Entropy of multiple bonds with restricted valence on the square lattice

Each edge of the infinite square lattice has a bond order from 0 to 2, and the four orders at a vertex must sum to 0, 5 or 8. All such assignments have weight 1. Bound κ = lim Z^(1/N), where Z sums these weights on a rectangle of N vertices, with the outgoing edges free. The entropy per vertex is ln κ.

Bounds are rounded outwards (lower ones down, upper ones up), and the gaps between them come from the printed numbers.

Let λₙ and μₙ be the growth factors of Z per row on an open strip and on a cylinder, with rows of n vertices. Building Z column by column instead uses a matrix S that is symmetric, because the weights are mirror symmetric. Rayleigh's principle for S, with half of a strip as trial vector, gives κ^(n−m) ≥ λₙ/λₘ for even m < n, and tr Sⁿ gives κⁿ ≤ μₙ for even n (Calkin–Wilf).

Each growth factor is the top eigenvalue of a transfer matrix T, in which a row stands for the n edges that lead to the next. Rows equivalent under spatial symmetry form one class. Entry (i, j) sums the weights of all rows of class j that can follow one of class i. Rows that are forbidden, or that nothing can follow, are left out.

With no vertices a row is one free edge, so λ₀ = 3.
Strip of 1, on 0, 1, 2: T = [1 1 2; 1 2 3; 2 3 3] has the characteristic factor x³ − 6x² − 3x + 2, so λ₁ ≈ 6.4188.
Strip of 2, on 00, 01, 02, 11, 12, 22: T = [1 0 0 1 2 2; 0 1 2 1 3 2; 0 2 3 1 3 2; 1 2 2 2 4 3; 1 3 3 2 5 3; 2 4 4 3 6 3] maps (18, 26, 30, 39, 46, 57) to (263, 377, 433, 563, 665, 824), so 433/30 ≤ λ₂ ≤ 263/18. Numerically, λ₂ ≈ 14.459.
Cylinder of 2, joined both ways round, on 00, 01, 02, 11, 12, 22: T = [1 0 0 1 0 2; 0 1 0 0 2 0; 0 0 2 0 1 0; 1 0 0 2 0 3; 0 2 1 0 3 0; 2 0 0 3 0 3] has the characteristic factor x³ − 6x² − 3x + 2, so μ₂ ≈ 6.4188.
Strip of 3, on 000, 001, 002, 010, 011, 012, 020, 021, 022, 101, 102, 111, 112, 121, 122, 202, 212, 222: T = [1 0 0 0 0 0 0 0 0 0 0 1 2 0 2 0 1 2; 0 0 1 0 1 1 0 0 1 0 0 1 2 1 3 0 1 2; 0 1 1 0 1 1 0 1 2 0 0 1 2 1 3 0 1 2; 0 0 0 0 0 0 0 2 2 1 2 0 2 0 0 1 2 1; 0 1 1 0 0 1 1 1 1 1 2 1 3 0 2 1 2 2; 0 1 1 0 1 2 1 1 2 1 2 1 3 1 3 1 2 2; 0 0 0 0 2 2 0 0 2 0 2 0 0 1 2 2 1 1; 0 0 1 1 1 1 0 2 2 1 3 0 2 1 2 2 2 2; 0 1 2 1 1 2 1 2 2 1 3 1 3 1 3 2 2 2; 0 0 0 1 2 2 0 2 2 0 0 1 2 2 4 1 1 2; 0 0 0 1 2 2 1 3 3 0 1 1 2 2 4 1 1 2; 1 2 2 0 2 2 0 0 2 1 2 2 4 1 4 1 2 3; 1 2 2 1 3 3 0 2 3 1 2 2 4 2 5 1 2 3; 0 2 2 0 0 2 1 2 2 2 4 1 4 1 4 2 3 3; 1 3 3 0 2 3 1 2 3 2 4 2 5 2 5 2 3 3; 0 0 0 1 2 2 2 4 4 1 2 1 2 2 4 1 1 2; 1 2 2 2 4 4 1 4 4 1 2 2 4 3 6 1 2 3; 2 4 4 1 4 4 1 4 4 2 4 3 6 3 6 2 3 3] maps (9, 13, 15, 11, 17, 21, 12, 19, 23, 19, 21, 26, 31, 29, 36, 24, 37, 45) to (296, 428, 483, 350, 543, 669, 395, 605, 759, 612, 687, 830, 1005, 933, 1170, 781, 1192, 1456), so 350/11 ≤ λ₃ ≤ 759/23. Numerically, λ₃ ≈ 32.361.
Cylinder of 3, on 000, 001, 002, 011, 012, 022, 111, 112, 122, 222: T = [1 0 0 0 0 0 1 0 3 0; 0 0 0 1 0 1 0 2 0 1; 0 0 0 0 2 0 0 1 1 1; 0 1 0 0 2 1 1 0 3 0; 0 0 1 1 2 1 0 2 1 1; 0 1 0 1 2 3 1 0 3 0; 1 0 0 3 0 3 0 3 0 1; 0 2 1 0 4 0 1 1 3 1; 1 0 1 3 2 3 0 3 2 1; 0 3 3 0 6 0 1 3 3 1], so μ₃ ≈ 11.190.

Each eigenvalue lies between a Rayleigh quotient and the largest ratio (Tv)ᵢ/vᵢ of a positive vector (Collatz–Wielandt), and what follows uses those enclosures unrounded, or the exact values. The table skips some odd n, takes the best m, and gives the least gap so far in ln κ over the entropy, Δ ≈ 0.807 per vertex.
n | m | κ ≥ | κ ≤ | gap/Δ | time
1 | 0 | 2.1396 | – | – | <0.01 s
2 | 0 | 2.1954 | 2.5336 | 18% | <0.01 s
3 | 2 | 2.2380 | – | 15% | <0.01 s
4 | 2 | 2.2391 | 2.2554 | 0.90% | <0.01 s
5 | 4 | 2.2400 | – | 0.85% | <0.01 s
6 | 4 | 2.24003 | 2.24038 | 0.019% | 0.01 s
8 | 6 | 2.240059 | 2.240072 | 0.00072% | 0.07 s
10 | 8 | 2.24006074 | 2.24006133 | 3.3×10⁻⁵% | 0.6 s
12 | 10 | 2.240060792 | 2.240060828 | 2.0×10⁻⁶% | 9 s

Parity matters here: λ₂/λ₁ = 2.253 exceeds κ and μ₃^(1/3) = 2.2367 is below κ.

Altogether 0.806503004 ≤ ln κ ≤ 0.806503021. With activities exp(∓0.0005/2) for state 2, μ₁₂ gives κ ≤ 2.239522768 and κ ≤ 2.240599063. By convexity, with κ ≥ 2.240060792, its share ρ of the edges obeys 0.48042 ≤ ρ ≤ 0.48053.